Ground state of a quantum graph with one independent loop and six Dirichlet ends

The wires are CE, EF, EG, BO, CO, FO, HO of length 1; AB, AD, BC, DH, FH, AO, DO of length 2. On each, the Hamiltonian is −d²/dx². At an end marked O, ψ = 0. At the vertices A to H, ψ is continuous and its outgoing slopes add up to zero. Bound the lowest level λ₁.

Bounds are rounded outwards (lower ones down, upper ones up), and the tabulated energies are rounded up. Gaps come from the printed bounds.

The total length is 21, and cutting EG would isolate a part from O, so rearrangement onto an interval with one free end gives λ₁ ≥ π²/1764 ≥ 0.00559.

The torsion function w solves −w″ = 1. Its vertex values, named after the vertices, obey Σ(own − neighbour's)/ℓ = Σℓ/2, summed over a vertex's wires, of lengths ℓ:

3A − B − D = 6
−A + 4B − C = 5
−B + 5C − 2E = 4
−A + 3D − H = 6
−2C + 6E − 2F − 2G = 3
−2E + 5F − H = 4
−2E + 2G = 1
−D − F + 4H = 5

So (A, B, C, D, E, F, G, H) = (174, 120, 116, 174, 154, 116, 173, 120)/38.

wire | ℓ | w, with x from the first end | maximum | ∫w | ∫w²
AB | 2 | 87/19 + 11x/38 − x²/2 | 4.621 at x = 11/38 | 8.404 | 35.69
AD | 2 | 87/19 + x − x²/2 | 193/38 at x = 1 | 9.825 | 48.31
BC | 2 | 60/19 + 18x/19 − x²/2 | 3.607 at x = 18/19 | 6.877 | 23.69
CE | 1 | 58/19 + 3x/2 − x²/2 | 77/19 at E | 3.636 | 13.30
DH | 2 | 87/19 + 11x/38 − x²/2 | 4.621 at x = 11/38 | 8.404 | 35.69
EF | 1 | 77/19 − x/2 − x²/2 | 77/19 at E | 3.636 | 13.30
EG | 1 | 77/19 + x − x²/2 | 173/38 at G | 4.386 | 19.26
FH | 2 | 58/19 + 20x/19 − x²/2 | 3.607 at x = 20/19 | 6.877 | 23.69
AO | 2 | 87/19 − 49x/38 − x²/2 | 87/19 at A | 5.246 | 17.30
BO | 1 | 60/19 − 101x/38 − x²/2 | 60/19 at B | 1.662 | 3.60
CO | 1 | 58/19 − 97x/38 − x²/2 | 58/19 at C | 1.610 | 3.37
DO | 2 | 87/19 − 49x/38 − x²/2 | 87/19 at D | 5.246 | 17.30
FO | 1 | 58/19 − 97x/38 − x²/2 | 58/19 at F | 1.610 | 3.37
HO | 1 | 60/19 − 101x/38 − x²/2 | 60/19 at H | 1.662 | 3.60

For a positive function, the least value of −w″/w is a lower bound (Barta), so λ₁ ≥ 1/max w ≥ 0.1968. As a trial state, w gives λ₁ ≤ ∫w/∫w² ≈ 69.08/261.5, at most 0.2642.

Grounding one more vertex (ψ = 0 there) gives a lowest level of at most λ₂. The new torsion function peaks at 4.268 for A, 4.314 for B, 4.805 for C, 4.268 for D, 29/6 for E, 4.805 for F, 4.951 for G and 4.314 for H. With A grounded it has B = 1098/571, C = 1537/571, D = 1653/571, E = 4303/1142, F = 1624/571, G = 2437/571, H = 1533/571 and peaks at G, so Barta gives λ₂ ≥ 0.234.

With more digits, the energy of w is 69.07895/261.4669 ≈ 0.264198, and its variance is 21/261.4669 − 0.264198² ≈ 0.01052. Temple's inequality needs λ₂ above that energy, so 0.234 is of no use with w. Each further step solves −v″ = w and replaces w by v. The table gives its energy and variance, and Temple's bound both with λ₂ ≥ 0.234 and with λ₂ ≥ 0.407, which an exact count of levels proves.

step | upper | variance | lower, with 0.234 | with 0.407 | smaller gap/upper | time so far
1 | 0.2642 | 0.01052 | no bound | 0.1905 | 28% | <1 ms
2 | 0.26044 | 0.000214 | no bound | 0.2589 | 0.59% | 2 ms
3 | 0.25980 | 6.2×10⁻⁵ | no bound | 0.25937 | 0.17% | 4 ms
4 | 0.259552 | 2.4×10⁻⁵ | no bound | 0.25938 | 0.066% | 6 ms